Relaxation rate of a kinetically constrained three-state chain

In equilibrium the sites of an infinite chain independently hold 0, 1 or 2, with probabilities 1/4, 1/2 and 1/4. Site i is redrawn at rate 1 in the surroundings 0·2, 1·0, 1·1, 2·1 and at rate 2 in the surroundings 0·1 (the dot is site i), and is frozen otherwise. Bound the generator's gap Δ.

All bounds are rounded outwards (lower ones down, upper ones up). The percentage width comes from the printed bounds.

Minus the generator is H = Σhᵢ, where hᵢ = g(1 − average over site i), and the rate g depends on the context, which is written with a dot for that site. A site with 1 on its right is always mobile, so that string can spread to free any site, and only constants are invariant.

On 2 free sites (in parentheses) between fixed ones, the slowest blocks of H are
0(00,01,02,11,12,21,22)2: [[3,−2,−1,0,0,0,0], [−1,8,−1,−4,0,−2,0], [−1,−2,6,0,−2,0,−1], [0,−2,0,4,0,−2,0], [0,0,−1,0,2,0,−1], [0,−2,0,−4,0,6,0], [0,0,−1,0,−2,0,3]]/4, characteristic polynomial x(x − 1)(x − 2)(32x⁴ − 160x³ + 246x² − 122x + 13), eigenvalues 0, 0.145, 0.669, 1, 1.65, …
1(00,01,10,11,12,20,21)0: [[3,0,−2,0,0,−1,0], [0,3,0,−2,0,0,−1], [−1,0,5,−2,−1,−1,0], [0,−1,−1,4,−1,0,−1], [0,0,−1,−2,3,0,0], [−1,0,−2,0,0,3,0], [0,−1,0,−2,0,0,3]]/4, characteristic polynomial x(x − 1)²(8x² − 16x + 7)(2x² − 4x + 1), eigenvalues 0, (2 − √2)/2, (4 − √2)/4, 1 (×2), (4 + √2)/4, …
1(00,01,02,10,11,20,21)2: [[6,−2,−1,−2,0,−1,0], [−1,5,−1,0,−2,0,−1], [−1,−2,3,0,0,0,0], [−1,0,0,2,0,−1,0], [0,−1,0,0,2,0,−1], [−1,0,0,−2,0,3,0], [0,−1,0,0,−2,0,3]]/4, characteristic polynomial x(x − 1)²(16x² − 32x + 13)(4x² − 8x + 1), eigenvalues 0, (2 − √3)/2, (4 − √3)/4, 1 (×2), (4 + √3)/4, …

Upper bounds. A test function Σₓe^(ikx)uₓ gives Δ ≤ f/S, its Dirichlet form over its variance, per site. Below, [w] is 1 where the string w occurs and 0 elsewhere. For u = [222] at k = 0, f sums probability × rate × |change|² over one direction of each move that contributes: 0(2→0)22 1/256 × 1/4 × 1; 0(2→1)22 1/256 × 1/2 × 1; 22(2→0)1 1/128 × 1/4 × 1; 22(2→1)1 1/128 × 1/2 × 1. S is the Fourier sum of the covariances at all distances. The best few distinct bounds from each length of string, with k the best multiple of π/2 or π/3 for each u:
u | mean | covariance at distance 0, 1, … | k | S | f | Δ ≤
[0] | 1/4 | 3/16 | 0 | 3/16 | 39/256 | 13/16
[12] | 1/8 | 7/64, −1/64 | π | 9/64 | 11/128 | 11/18
[22] | 1/16 | 15/256, 3/256 | 0 | 21/256 | 9/256 | 3/7
[122] | 1/32 | 31/1024, −1/1024, −1/1024 | π/2 | 33/1024 | 1/64 | 16/33
[222] | 1/64 | 63/4096, 15/4096, 3/4096 | 0 | 99/4096 | 9/1024 | 4/11
Optimizing u on 1, 2, 3, 4, 5 sites (2, 6, 18, 54, 162 parameters, 0.2 s) gives Δ ≤ 13/16, 0.377, 0.201, 0.142, 0.117 at k = 0.

Lower bounds. Let εₘ be the least nonzero level of m consecutive terms with the worst fixed boundary. Terms more than 1 apart commute, so their products are ≥ 0, and ‖h‖ ≤ 2. Squaring the block and adding its translates, as Knabe did, then gives Δ ≥ (mεₘ − 2)/(m − 1), which no length below makes positive. More flexibly, a semidefinite program makes Σᵢⱼhᵢhⱼ/(m − |i − j|) − γΣhᵢ/m + Y⊗1 − 1⊗Y ≥ 0 on the block, where Y acts on the excited states of m − 1 terms, within each class of strings that they connect. Over all translates Y cancels and only distant products are missing, so H² ≥ γH and Δ ≥ γ.
m | largest matrix | εₘ ≥ | that boundary | unknowns in Y | γ | seconds
2 | 9 | 0.1339 | 1…2 | 15 | fails (≈ −0.48) | 0.02
3 | 27 | 0.0271 | 0…2 | 212 | fails (≈ −0.075) | 0.09
4 | 81 | 0.0214 | 0…2 | 2587 | 0.00573 | 8
5 | 243 | 0.0180 | 0…2 | – | not run | 0.2

What mattered at m = 4. Each version of that inequality is limited by a worst block state (uncertified), whose products at distance 0, 1, … add up to about the best γ, in units of its energy. With Y = 0 it has 8, 44, 42, 6% of its energy on successive terms, whereas Y forces equal shares.
version | % of its energy in the leading contexts | products by distance | γ
Y = 0 | 0·2: 82, 0·1: 16, 1·1: 1, the rest: 1 | 1.159, −1.502, 0.004, 0.0002 | none
no products beyond distance 1 | 0·2: 58, 1·0: 27, 0·1: 6, 1·1: 5, the rest: 4 | 1.059, −1.265 | none
full | 0·2: 77, 1·0: 14, 1·1: 5, 2·1: 2, the rest: 2 | 1.0199, −1.1261, 0.0989, 0.0130 | 0.00573

So 0.00573 ≤ Δ ≤ 0.117, a width of 95% of the upper bound.